Certified correlations of the spin-½ compass J₁–J₂ chain

Each site n ∈ ℤ has a spin Sₙ of length ½ (ħ = 1), and

H = Σₙ [SˣₙSˣₙ₊₁ + SᶻₙSᶻₙ₊₂].

Bound the mean of O = SᶻₙSᶻₙ₊₂, averaged over n, in every ground state, and then other correlations.

Bounds are rounded outwards (lower ones down, upper ones up). Widths come from the printed bounds.

The spectrum of O runs from −0.25 to 0.25. A matrix-product state of bond dimension χ = 48 has energy at most U = −0.2876 per site. A ground state of H is a trial state for H + tΣₙO, so if that operator's energy is at least L(t), then t⟨O⟩ ≥ L(t) − U.

For t = 1, that operator is the sum of the translates of

K = 0.3 Sˣ₁Sˣ₂ + 0.2 Sˣ₂Sˣ₃ + 0.2 Sˣ₃Sˣ₄ + 0.3 Sˣ₄Sˣ₅ + 0.4 Sᶻ₁Sᶻ₃ + 1.2 Sᶻ₂Sᶻ₄ + 0.4 Sᶻ₃Sᶻ₅.

The sectors of K begin at −0.527 for even parity under Π(−1)^(s − m) and −0.527 for odd. So ⟨O⟩ ≥ (−0.527 + 0.2876)/1 ≥ −0.240.

For t = −1, take

K = 0.5 Sˣ₁Sˣ₂ + 0.5 Sˣ₂Sˣ₃.

The sectors of K begin at −0.25 for even parity and −0.25 for odd. So ⟨O⟩ ≤ (−0.25 + 0.2876)/(−1) ≤ −0.037.

Averaged over translations, any state's density matrix on S₁…S₇ has equal marginals on its first and last six spins. Minimizing the energy over all such matrices, at round values of t picked with hindsight from the optimization below, gives:

t | L(t) | ⟨O⟩
−1 | −0.251 | ≤ −0.036
−0.5 | −0.259 | ≤ −0.057
−0.2 | −0.2775 | ≤ −0.050
0.2 | −0.3369 | ≥ −0.247
0.5 | −0.401 | ≥ −0.227
1 | −0.518 | ≥ −0.231

With t optimized for each side, and shown rounded, the interval closes as follows. Each row rests on separate certificates, which are not printed. Widths are fractions of the operator's spectral range.

cluster | L(0) | best t (lower, upper) | ⟨O⟩ | width | time
S₁S₂S₃ | −0.354 | 5.0, −0.83 | −0.247 to −0.040 | 41% | 0.04 s
S₁…S₄ | −0.354 | 5.0, −0.83 | −0.247 to −0.040 | 41% | 0.05 s
S₁…S₅ | −0.307 | 0.73, −0.413 | −0.232 to −0.057 | 35% | 0.06 s
S₁…S₆ | −0.304 | 0.61, −0.38 | −0.229 to −0.058 | 34% | 0.1 s
S₁…S₇ | −0.302 | 0.53, −0.34 | −0.227 to −0.061 | 33% | 0.8 s

Without any U, S₁…S₇ allows −0.25 to 0.25; with U = −0.24999 (χ = 1), −0.25 to 0.001; with U = −0.2849 (χ = 2), −0.231 to −0.054.

The same method bounds other means. The last two columns, from the density matrix that gives L(0) and from the trial state, are uncertified.

operator | spectral range | proved on S₁…S₇ | width | at L(0) | trial state
SˣₙSˣₙ₊₁ | 0.5 | −0.227 to −0.061 | 33% | −0.151 | −0.112
SᶻₙSᶻₙ₊₂ | 0.5 | −0.227 to −0.061 | 33% | −0.151 | −0.176
SᶻₙSᶻₙ₊₁ | 0.5 | −0.035 to 0.035 | 14% | 0.000 | 0.000
SʸₙSʸₙ₊₁ | 0.5 | −0.063 to 0.063 | 25% | 0.000 | 0.000
SˣₙSˣₙ₊₂ | 0.5 | 0.029 to 0.235 | 41% | 0.156 | 0.093
SʸₙSʸₙ₊₂ | 0.5 | −0.003 to 0.117 | 24% | 0.067 | 0.038
SˣₙSˣₙ₊₃ | 0.5 | −0.224 to −0.004 | 44% | −0.127 | −0.066
SˣₙSˣₙ₊₄ | 0.5 | −0.030 to 0.225 | 51% | 0.120 | 0.054
SᶻₙSᶻₙ₊₄ | 0.5 | 0.021 to 0.225 | 41% | 0.134 | 0.160

The signs of ⟨SᶻₙSᶻₙ₊₁⟩, ⟨SʸₙSʸₙ₊₁⟩, ⟨SʸₙSʸₙ₊₂⟩ and ⟨SˣₙSˣₙ₊₄⟩ stay open.